The order of the low levels of He₄⁶⁺ (line with spacings R, 3R/2 and R, R = 1.25 bohr)

Two electrons move in the continuum around fixed nuclei: He(1), He(2), He(3) and He(4) lie on a line in that order, with spacings R, 3R/2 and R, where R = 1.25. In atomic units Ĥ = h₁ + h₂ + 1/r₁₂, with h = −∇²/2 − 2/r_He(1) − 2/r_He(2) − 2/r_He(3) − 2/r_He(4). Energies omit the nuclear repulsion, 2·4/1.25 + 4/1.875 + 2·4/3.125 + 4/4.375 ≈ 12.008. The point group is D∞h, of whose rotations about the z axis only multiples of 45° are used to sort the states. Levels are numbered 1¹Σg⁺, 2¹Σg⁺, … in each sector. How much of their order can be proved?

Bounds are rounded outwards (lower ones down, upper ones up). Gaps come from the printed numbers.

The states of h below −2.04 are counted by the eigenvalues above 1 of its Birman–Schwinger kernel. Expanding that in 1540 Sturmians, with a bound on the rest, shows that eigenvalue number 16 is at most 0.985, so there are only 15: 4×σg + 3×σu + 2×πu + πg + δg. Gaussian orbitals |i⟩ approximate those, and 2×σg + 2×πu + 2×σu + πg more allow for correlation. Bounds on their residuals prove h ≥ Σ eᵢ|i⟩⟨i| − 2.04(1 − P), where P projects on all 25. These are the main ones used below, with their radius about the centre of charge, their mean inverse distance from each kind of centre (which shows where they sit) and their e:

orbital | √⟨r²⟩ | ⟨1/r_He(1)⟩ | ⟨1/r_He(2)⟩ | e
1σg | 1.41 | 0.68 | 1.19 | −5.531
1σu | 1.62 | 0.80 | 1.12 | −5.324
2σg | 2.00 | 1.02 | 0.73 | −4.308
2σu | 2.03 | 1.00 | 0.90 | −3.970
1πu | 1.8 | 0.45 | 0.65 | −3.142
1πg | 2.2 | 0.51 | 0.58 | −2.758
3σg | 2.1 | 0.43 | 0.71 | −2.709

Without repulsion a configuration has its bare energy, the sum of its e. A state with an electron outside P is only known to lie above −5.531 − 2.04 = −7.571, a ceiling on every bound from these orbitals. Bazley's projection restores part of the repulsion: by Cauchy–Schwarz, 1/r₁₂ is at least the operator that is (Q r₁₂ Q)⁻¹ on a set Q of configurations and 0 elsewhere, so that replacement lowers every level. Here Q holds all 625 products, and the true Ĥ in the same space gives upper bounds (22 s). Each gap is relative to the level's distance below the one-electron ion at −5.528.

level | leading configuration (uncertified) | its bare energy | lower | upper | gap
1¹Σg⁺ | (1σg)² 71% | −5.531 − 5.531 = −11.062 | −10.495 | −10.482 | 0.26%
1³Σu⁺ | 1σg 1σu 98% | −5.531 − 5.324 = −10.855 | −10.450 | −10.441 | 0.18%
1¹Σu⁺ | 1σg 1σu 91% | −5.531 − 5.324 = −10.855 | −9.860 | −9.785 | 1.8%
2¹Σg⁺ | (1σu)² 67% | −5.324 − 5.324 = −10.648 | −9.788 | −9.711 | 1.8%
1³Σg⁺ | 1σg 2σg 91% | −5.531 − 4.308 = −9.839 | −9.379 | −9.367 | 0.31%
3¹Σg⁺ | 1σg 2σg 76% | −5.531 − 4.308 = −9.839 | −9.242 | −9.206 | 0.98%
2³Σu⁺ | 1σu 2σg 73% | −5.324 − 4.308 = −9.632 | −9.195 | −9.182 | 0.36%
2¹Σu⁺ | 1σu 2σg 57% | −5.324 − 4.308 = −9.632 | −9.185 | −9.156 | 0.80%
3³Σu⁺ | 1σg 2σu 74% | −5.531 − 3.970 = −9.501 | −8.893 | −8.860 | 0.99%
2³Σg⁺ | 1σu 2σu 90% | −5.324 − 3.970 = −9.294 | −8.742 | −8.709 | 1.0%
3¹Σu⁺ | 1σg 2σu 56% | −5.531 − 3.970 = −9.501 | −8.532 | −8.368 | 5.8%
4¹Σg⁺ | 1σu 2σu 57% | −5.324 − 3.970 = −9.294 | −8.488 | −8.375 | 4.0%
1³Πu | 1σg 1πu 93% | −5.531 − 3.142 = −8.673 | −8.180 | −8.167 | 0.49%
1¹Πu | 1σg 1πu 88% | −5.531 − 3.142 = −8.673 | −8.133 | −8.114 | 0.73%
5¹Σg⁺ | (2σg)² 60% | −4.308 − 4.308 = −8.616 | −8.055 | −7.982 | 3.0%
1¹Πg | 1σu 1πu 68% | −5.324 − 3.142 = −8.466 | −8.031 | −8.022 | 0.36%
1³Πg | 1σu 1πu 76% | −5.324 − 3.142 = −8.466 | −8.018 | −8.009 | 0.36%
4³Σu⁺ | 2σg 2σu 98% | −4.308 − 3.970 = −8.278 | −7.930 | −7.915 | 0.63%
3³Σg⁺ | 1σg 3σg 95% | −5.531 − 2.709 = −8.240 | −7.775 | −7.754 | 0.94%
2³Πg | 1σg 1πg 75% | −5.531 − 2.758 = −8.289 | −7.756 | −7.725 | 1.4%

The same calculation puts every other level at −7.720 or above, so exactly 8·1 + 2·2 + 7·3 + 3·6 = 51 states lie lower, counting each level's spin and spatial degeneracy. The proved order is 1¹Σg⁺ < 1³Σu⁺ < {1¹Σu⁺, 2¹Σg⁺} < 1³Σg⁺ < 3¹Σg⁺ < {2³Σu⁺, 2¹Σu⁺} < 3³Σu⁺ < 2³Σg⁺ < {3¹Σu⁺, 4¹Σg⁺} < 1³Πu < 1¹Πu < {5¹Σg⁺, 1¹Πg, 1³Πg} < 4³Σu⁺ < {3³Σg⁺, 2³Πg}, with chains of overlapping enclosures in braces. Within braces, 1¹Πg lies below 1³Πg. Repulsion puts 2³Σg⁺ below 3¹Σu⁺, although 1σu 2σu starts 0.207 above 1σg 2σu.

Separate Temple–Lehmann bounds with correlated Gaussians narrow 1¹Σg⁺ to [−10.4830551, −10.4829832], 1³Σu⁺ to [−10.4422064, −10.4421877], 1¹Σu⁺ to [−9.794189, −9.794045], 2³Σu⁺ to [−9.183374, −9.183282] and 3³Σu⁺ to [−8.86465, −8.86446]. That sharpens the order to 1¹Σg⁺ < 1³Σu⁺ < 1¹Σu⁺ < 2¹Σg⁺ < 1³Σg⁺ < 3¹Σg⁺ < {2¹Σu⁺, 2³Σu⁺} < 3³Σu⁺ < 2³Σg⁺ < {3¹Σu⁺, 4¹Σg⁺} < 1³Πu < 1¹Πu < {5¹Σg⁺, 1¹Πg, 1³Πg} < 4³Σu⁺ < {3³Σg⁺, 2³Πg}. Within braces, 1¹Πg lies below 1³Πg.

Where one configuration makes up at least half of both a triplet and a singlet of the same symmetry, the best of these enclosures test Hund's rule. The means are those of the pure configuration in each spin:

configuration | levels | ⟨r₁₂⟩ | ⟨1/r₁₂⟩ | singlet − triplet | lower level
1σg 1σu | 1³Σu⁺, 1¹Σu⁺ | 2.65, 1.13 | 0.422, 1.20 | [0.6479987, 0.6481614] | triplet
1σg 2σg | 1³Σg⁺, 3¹Σg⁺ | 2.28, 2.05 | 0.530, 0.816 | [0.125, 0.173] | triplet
1σu 2σg | 2³Σu⁺, 2¹Σu⁺ | 2.53, 1.97 | 0.538, 0.832 | [−0.001718, 0.027374] | undecided
1σg 2σu | 3³Σu⁺, 3¹Σu⁺ | 2.24, 2.11 | 0.565, 0.837 | [0.33246, 0.49665] | triplet
1σu 2σu | 2³Σg⁺, 4¹Σg⁺ | 2.38, 2.13 | 0.538, 0.890 | [0.221, 0.367] | triplet
1σg 1πu | 1³Πu, 1¹Πu | 2.17, 1.99 | 0.549, 0.656 | [0.034, 0.066] | triplet
1σu 1πu | 1³Πg, 1¹Πg | 2.23, 2.19 | 0.538, 0.601 | [−0.022, −0.004] | singlet